Sturmian bounds for HeH₅⁶⁺ as a centred pentagon

Nucleus 1 (charge 2) is at (0,0,0); nuclei 2–6 (charge 1) are at height z = 0, 2.5 from the z axis, at azimuths 0°, 72°, …, 288°. They are held fixed. An electron in ℝ³, at distances r₁, …, r₆ from them, has H = −½Δ − 2/r₁ − 1/r₂ − … − 1/r₆ in atomic units. We enclose its ground energy E.

Bounds are rounded outwards (lower ones down, upper ones up), and the ratios Mv/v up for E's lower bound and down for its upper one. Gaps and percentages of −E come from the printed bounds.

The point group D₅h makes the sites within {2–6} equivalent. The table gives the distances Rᵢⱼ, the potential of the other charges Zⱼ, and ⟨H⟩ (rounded up) in each nucleus's own 1s orbital. Distances, overlaps and matrices are shown rounded, but used unrounded.
site | to 1 | to 2 | to 3 | to 4 | to 5 | to 6 | Σ Zⱼ/Rᵢⱼ | 1s energy
1 | 0 | 2.5 | 2.5 | 2.5 | 2.5 | 2.5 | 2.00 | −3.99
2 | 2.5 | 0 | 2.94 | 4.76 | 4.76 | 2.94 | 1.90 | −2.37
Site 1 gives E ≤ −3.99, and merging all 7 units of charge gives E ≥ −24.5.

In the inner product of −½Δ + k²/2, k/rᵢ = Σₙ Pᵢₙ/n, where Pᵢₙ projects on the n² Sturmians of shell n about site i (hydrogen orbitals, all with exponent k). So H ≥ −k²/2 exactly when K = Σ ZᵢPᵢₙ/n is at most k (Birman–Schwinger). Past shell N, replacing 1/n by 1/(N+1) raises K and gives a lower bound on E, while replacing it by 0 gives an upper bound. As Σₙ Pᵢₙ = 1, either leaves a finite matrix.

For N = 1, K ≤ 3.5 + ½Σ ZᵢPᵢ₁, and that sum's nonzero eigenvalues are those of Mᵢⱼ = S(Rᵢⱼ)Zⱼ, with the overlap S(R) = (1+kR)e^(−kR). For a positive v, the top one lies between the least and greatest (Mv)ᵢ/vᵢ (Collatz–Wielandt). At k = 4.6, S(2.5) = 0.00013 and the rest are under 0.0005. With v = 1 the greatest ratio is 2.001. So K ≤ 3.5 + 2.001/2 ≤ 4.6, and E ≥ −10.58.
For the upper bound, K ≥ Σ ZᵢPᵢ₁. At k = 2, S(2.5) = 0.040, S(2.94) = 0.019 and S(4.76) = 0.00078. Here are M, with its columns summed over equivalent sites, and a v:
M | 1 | 2–6 | v | Mv/v
1 | 2 | 0.202 | 12 | 2.016
2 | 0.081 | 1.040 | 1 | 2.010
So K reaches 2.010 ≥ 2, and E ≤ −2.

For N = 2, K ≤ 7/3 + Σ Zᵢ(2Pᵢ₁/3 + Pᵢ₂/6). The ground state is positive, hence symmetric, which leaves 5 functions: the 1s, the 2s and the 2p that points away from the centroid, each summed over equivalent sites and divided by the root of their number. With w = kR, overlaps along a bond are e^(−w) times −2w²/3 (1s, 2s), 1+w−2w²/3+w³/3 (2s, 2s), 2w(1+w)/3 (1s, facing 2p), w(1+w−w²)/3 (2s, facing 2p), 1+w−w³/3 (parallel 2pσ) and 1+w+w²/3 (2pπ). At k = 3.7, let G be the Gram matrix, and d be 3.7 − 7/3 divided by 2Zᵢ/3 or Zᵢ/6. Then G ≤ diag(d) proves K ≤ k.
G | 1s on 1 | 2s on 1 | 1s on 2–6 | 2s on 2–6 | 2p on 2–6 | d
1s on 1 | 1.000 | 0.000 | 0.002 | −0.012 | −0.014 | 1.025
2s on 1 | 0.000 | 1.000 | −0.012 | 0.047 | 0.050 | 4.1
1s on 2–6 | 0.002 | −0.012 | 1.000 | −0.003 | −0.002 | 2.05
2s on 2–6 | −0.012 | 0.047 | −0.003 | 1.014 | 0.009 | 8.2
2p on 2–6 | −0.014 | 0.050 | −0.002 | 0.009 | 1.007 | 8.2
diag(d) − G has the positive pivots 0.0250, 3.10, 1.05, 7.18 and 7.18, so E ≥ −6.845.

More shells, with k tuned, give these bounds in interval arithmetic. Only functions invariant under D₅h are needed, as the ground state is positive.
N | functions | tail 7/(N+1) | lower | upper | gap/(−E) | time
1 | 2 | 7/2 | −10.2 | −2.0 | 205% | 40 ms
2 | 5 | 7/3 | −6.73 | −2.22 | 113% | 30 ms
3 | 11 | 7/4 | −5.30 | −2.68 | 66% | 20 ms
4 | 19 | 7/5 | −4.60 | −3.19 | 35% | 30 ms
6 | 47 | 1 | −4.18 | −3.78 | 10% | 40 ms
8 | 94 | 7/9 | −4.08 | −3.89 | 4.8% | 50 ms
12 | 263 | 7/13 | −4.029 | −3.966 | 1.6% | 0.1 s
16 | 565 | 7/17 | −4.015 | −3.985 | 0.75% | 0.8 s
20 | 1038 | 1/3 | −4.010 | −3.992 | 0.45% | 3.0 s
From N = 12 to 20 the gap falls like N^−2.5. The upper bound passes site 1's −3.99 by N = 20. An uncertified Ritz calculation in 267 Gaussians gives −4.003.

A cut only misprices the weight beyond it. Here, uncertified, are the N = 20 trial state's weights ⟨Pᵢₙ⟩ in percent, the Gaussians' ⟨1/rᵢ⟩ = −∂E/∂Zᵢ, and the same derivative of the N = 2 lower bound.
site | n=1 | 2 | 3 | 4 | 5 | 6 | 7 | n>7 | ⟨1/rᵢ⟩ | at N=2
1 | 87.9 | 11.3 | 0.7 | 0.1 | <0.1 | <0.1 | <0.1 | <0.1 | 1.99 | 3.67
2 | 0.1 | 1.1 | 6.6 | 20.3 | 28.1 | 16.2 | 7.3 | 20.3 | 0.401 | 1.22
So ⟨−½Δ⟩ ≈ −4.003 + 2×1.99 + 5×0.401 ≈ 2.0. Cutting only some sites from 16 shells to 2 drops the lower bound from −4.015 to −6.723 for {2–6} (68% of −E) and −4.016 for {1} (0.025%).

Taking one nucleus away, with the others fixed, releases its repulsion less the rise in E:
removed | N | new E | repulsion lost | net energy released
1 | 16 | [−1.8066, −1.8030] | 4 | [1.793, 1.815]
2 | 12 | [−3.628, −3.574] | [1.901, 1.902] | [1.465, 1.538]
Losing nucleus 1 provably releases most among these.